An exciton in a spherical nanocrystal with an ionized acceptor

An electron (1) and a hole (2) have the mass ratio m₂/m₁ = 4. In excitonic units, without image forces, H = −0.4∇₁² − 0.1∇₂² + 1/r₁ − 1/r₂ − 1/r₁₂, in the continuum ball r < 0.25, with ψ = 0 at its wall. Enclose E, the lowest L = 0 level.

Bounds are rounded outwards (lower ones, floors and orbital energies down, and upper ones and Ritz values up). Gaps and differences come from the printed numbers.

With T₁ and T₂ the kinetic terms, 0.1T₁ + 0.005T₂ − 1/r₁₂ is hydrogen-like with 1/μ = 0.081, so it's at least −μ/2 ≥ −6.2. The rest, with 0.9T₁ and 0.995T₂, has independent particles. Their orbitals, bounded by local energies and named as in hydrogen, put floors under the first levels. The last column is an estimate from above, from the largest basis below.
level | orbitals | their energies | floor | Ritz value
1 | 1s 1s | 66.4, 5.3 | 65.5 | 70.7
2 | 1s 2s | 66.4, 50.1 | 110.3 | 116.2
3 | 2p 2p | 123.6, 24.6 | 142.0 | 153.8
4 | 1s 3s | 66.4, 127.1 | 187.3 | 193.6
5 | 2p 3p | 123.6, 85.5 | 202.9 | 215.3
Given a floor ρ under level 2, Temple's inequality is E ≥ ⟨H⟩ − variance/(ρ − ⟨H⟩) for ⟨H⟩ < ρ. Lehmann's method optimizes it, and can use any later floor that exceeds the previous level's Ritz value, as at levels 2, 3, 4 and 5.

Let x₁, x₂ and x₁₂ be the distances in units of the radius. Trial functions are (1 − x₁)(1 − x₂) times a polynomial Q in them.
Q = 1 has, in the unit ball, ⟨−½∇₁²⟩ = 5, ⟨−½∇₂²⟩ = 5, ⟨1/x₁⟩ = 5/2, ⟨1/x₂⟩ = 5/2 and ⟨1/x₁₂⟩ = 25/14. In H these count 12.8, 3.2, 4, −4 and −4 times. So ⟨H⟩ ≈ 64.00 + 16.00 + 10.00 − 10.00 − 7.14, and E ≤ 72.9. With variance 1210, Temple subtracts 1210/37.44: E ≥ 40.5, which is weaker than level 1's floor.
Q = 3 + x₁ − x₂ − x₁₂ has ⟨−½∇₁²⟩ = 12650/2509, ⟨−½∇₂²⟩ = 13321/2509, ⟨1/x₁⟩ = 6052/2509, ⟨1/x₂⟩ = 7126/2509 and ⟨1/x₁₂⟩ = 15079/7527. So ⟨H⟩ ≈ 64.536 + 16.990 + 9.648 − 11.361 − 8.013, and E ≤ 71.8. With variance 767.6, Temple subtracts 767.6/38.5: E ≥ 51.8, which is weaker than level 1's floor.
Q = 26 + 30x₁ − 11x₂ − 7x₁₂ − 22x₁² − 5x₁x₂ − 5x₂² − 2x₁x₁₂ + 4x₂x₁₂ + 2x₁₂² has ⟨−½∇₁²⟩ ≈ 4.94689, ⟨−½∇₂²⟩ ≈ 5.29343, ⟨1/x₁⟩ ≈ 2.39284, ⟨1/x₂⟩ ≈ 2.86604 and ⟨1/x₁₂⟩ ≈ 1.91897. So ⟨H⟩ ≈ 63.32 + 16.94 + 9.57 − 11.46 − 7.68, and E ≤ 70.7. With variance 22.45, Temple subtracts 22.45/39.61: E ≥ 70.1.

All Q up to a given degree, with gaps relative to ⟨1/r₁₂⟩ ≈ 7.69:
degree | functions | level whose floor is used | Lehmann lower | Ritz upper | relative gap | seconds, given the integrals
0 | 1 | 2 | 40 | 72.9 | 4.3 | 0.005
1 | 4 | 2 | 54 | 71.60 | 2.3 | 0.01
2 | 10 | 2 | 70.43 | 70.687 | 0.033 | 0.01
3 | 20 | 4 | 70.649 | 70.6686 | 0.0025 | 0.01
4 | 35 | 5 | 70.66699 | 70.667352 | 4.7e-5 | 0.02
5 | 56 | 5 | 70.667290 | 70.6673227 | 4.3e-6 | 0.02
7 | 120 | 5 | 70.6673186 | 70.66732095 | 3.1e-7 | 0.04
9 | 220 | 5 | 70.66732045 | 70.66732088 | 5.6e-8 | 0.09
The first of these printed bounds to beat the floor 65.5 is at degree 2.

At degree 5, keeping only some powers of x₁₂, with the best Ritz value standing for E:
powers | functions | Lehmann | Ritz | E − Lehmann | Ritz − E
0 only | 21 | 70.43 | 70.78 | 0.24 | 0.11
0, 2, 4 | 34 | 70.56 | 70.681 | 0.11 | 0.014
0, 1 | 36 | 70.659 | 70.6702 | 0.0083 | 0.0029

The best function's kinetic energies are 63.32 and 16.90, and the central charge contributes 9.567 and −11.43 (uncertified). As the radius varies:
radius | lower | upper
0.15 | 206.319 | 206.320
0.2 | 113.318 | 113.319
0.25 | 70.667 | 70.668
0.3 | 47.708 | 47.709